Exactly solvable pieces for the spin-1/2 Heisenberg model on a bond-depleted face-centred cubic lattice, J = (1, −1/4)

Spins 1/2 sit on an infinite face-centred cubic lattice with 1/6 of its bonds removed. Its 3D cell has one site (A), and A(1,0,0) is A shifted by (1,0,0) cells. Each cell's five bonds form two symmetry classes:
class 1, J₁ = 1: A–A(1,0,0), A–A(0,1,0), A–A(1,0,1), A–A(0,1,1) (making a connected net)
class 2, J₂ = −1/4: A–A(0,0,1) (making chains)
H = Σ J Sᵢ·Sⱼ counts each bond once, with ħ = 1. Bound the ground-state energy per site, e.

Decimal bounds are rounded outwards (lower ones down, upper ones up). Gaps and percentages come from the printed numbers.

Let cₖ be the mean of ⟨S·S⟩ over class k. The classes have 4 and 1 bonds per site, so e = 4c₁ − (1/4)c₂. An operator inequality on a small piece, averaged over its symmetry copies, constrains c₁ and c₂ in any state. Minimizing e under such constraints gives a lower bound. A piece's sites are numbered as listed, and a sum of spins shares its letter with its quantum number.

Single bonds allow −3/4 ≤ c₁, c₂ ≤ 1/4, so e ≥ −49/16, with the optimum c = (−3/4, 1/4).

Stars.
(a) On the eight-arm star {A, A(1,0,0), A(−1,0,0), A(0,1,0), A(0,−1,0), A(1,0,1), A(−1,0,−1), A(0,1,1), A(0,−1,−1)}, K = S₂+…+S₉ and T = S₁+K give S₁·K = (1/2)T(T+1) − (1/2)K(K+1) − 3/8, with minimum −5/2 at (K, T) = (4, 7/2) (next −2 at (3, 5/2), then −3/2 at (2, 3/2)). Its eight bonds of class 1 give 8c₁ ≥ −5/2, which the last optimum's −6 violates.
By c₂ ≤ 1/4 and (a), e = (1/4)(−c₂) + (1/2)(8c₁) ≥ −1/16 − 5/4 = −21/16, now at c = (−5/16, 1/4).

Simplices.
(b) On the triangle {A, A(0,−1,0), A(0,0,1)}, T = S₁+S₂+S₃ gives S₁·S₂ + S₁·S₃ + S₂·S₃ = (1/2)T(T+1) − 9/8, with minimum −3/4 at T = 1/2 (next 3/4 at 3/2). Its bonds 1–2, 2–3 (class 1) and 1–3 (class 2) give 2c₁ + c₂ ≥ −3/4, which the last optimum's −3/8 satisfies.
They gain nothing, as c = (−5/16, 1/4) still satisfies the one inequality kept for these pieces.

Complete multipartite pieces.
(c) On the complete bipartite graph of 2 + 4 sites {A, A(0,0,1), A(−1,0,0), A(0,−1,0), A(1,0,1), A(0,1,1)}, K = S₁+S₂, L = S₃+S₄+S₅+S₆ and T = K+L give K·L = (1/2)T(T+1) − (1/2)L(L+1) − (1/2)K(K+1), with minimum −3 at (K, L, T) = (1, 2, 1) (next −2 at (1, 1, 0)). Its eight bonds of class 1 give 8c₁ ≥ −3, which the last optimum's −5/2 satisfies.
They gain nothing, as c = (−5/16, 1/4) still satisfies both inequalities kept for these pieces. The other is 2c₁ + 2c₂ ≥ −2, from equal weights on the square {A, A(1,0,0), A(0,0,−1), A(1,0,1)} (opposite corners first).

Pieces with weighted inner bonds gain nothing, as c = (−5/16, 1/4) still satisfies all 29 inequalities kept for these pieces, which aren't listed here.

Trial states give upper bounds.
Put A up, reversing with each step along the first or second axis. Then 4 of 4 and 0 of 1 bonds are antiparallel, so c = (−1/4, 1/4) and e ≤ −17/16 = −1.0625.
On each antiparallel bond, with i up and j down, now apply exp(−2iθ SˣᵢSʸⱼ), and write s = sin θ, u = cos θ. These gates commute, and a partner of spin S shortens a site's mean spin by u^(2S). Summing 2S over a site's partners gives m = 8. With g = uᵐ⁻¹, a gated bond's ⟨S·S⟩ is multiplied by gᵢgⱼ + s(gᵢ + gⱼ), and any other's by u^(2S) for each partner that its ends don't share:
  c₁ = −(1/4)u¹⁴ − (1/2)su⁷
  c₂ = (1/4)u⁸
At s = 0.13, c ≈ (−0.28312, 0.23352) and e ≤ −1.1908.

Each row keeps the pieces above it, except in the last column. Gaps run from the exact fractions above to the −1.1908 of the gated state, relative to its magnitude.
pieces added | inequalities kept for these pieces (the strongest for each left side) | e ≥ | gap | e ≥ from these and single bonds
single bonds | 4 | −3.0625 | 157% | −3.0625
stars | 7 | −1.3125 | 10% | −1.3125
simplices | 1 | −1.3125 | 10% | −2.0625
complete multipartite pieces | 2 | −1.3125 | 10% | −1.5625
pieces with weighted inner bonds | 29 | −1.3125 | 10% | −1.3125
The last column also rests on:
  16c₁ + 4c₂ ≥ −4, from weights 2 (1–2, 1–3, 1–4, 1–5, 1–6, 1–7, 1–8, 1–9) and 1 (2–3, 4–5, 6–7, 8–9) on the four-triangle windmill {A, A(1,0,0), A(1,0,1), A(−1,0,0), A(−1,0,−1), A(0,1,0), A(0,1,1), A(0,−1,0), A(0,−1,−1)}
  for simplices, e = (9/4)(−c₂) + 2(2c₁ + c₂) ≥ −9/16 − 3/2 = −33/16
  for complete multipartite pieces, e = (1/4)(−c₂) + (1/2)(8c₁) ≥ −1/16 − 3/2 = −25/16
  for pieces with weighted inner bonds, e = (5/4)(−c₂) + (1/4)(16c₁ + 4c₂) ≥ −5/16 − 1 = −21/16
Of the inequalities kept in all rows together, 34 aren't printed above, as no bound in the table needs them.

So −1.3125 ≤ e ≤ −1.1908. The gated state leaves slack 0.0165 in c₂ ≤ 1/4 and 0.2350 in (a). Multiplied by 1/4 and 1/2, that is 3% and 97% of the gap of 0.1217. With e ≤ −1.1908, single bonds and the lettered inequalities force −0.313 ≤ c₁ ≤ −0.282; c₂ ≥ −0.138. Separable pairs have c₁ ≥ −1/4, so there are entangled bonds in class 1.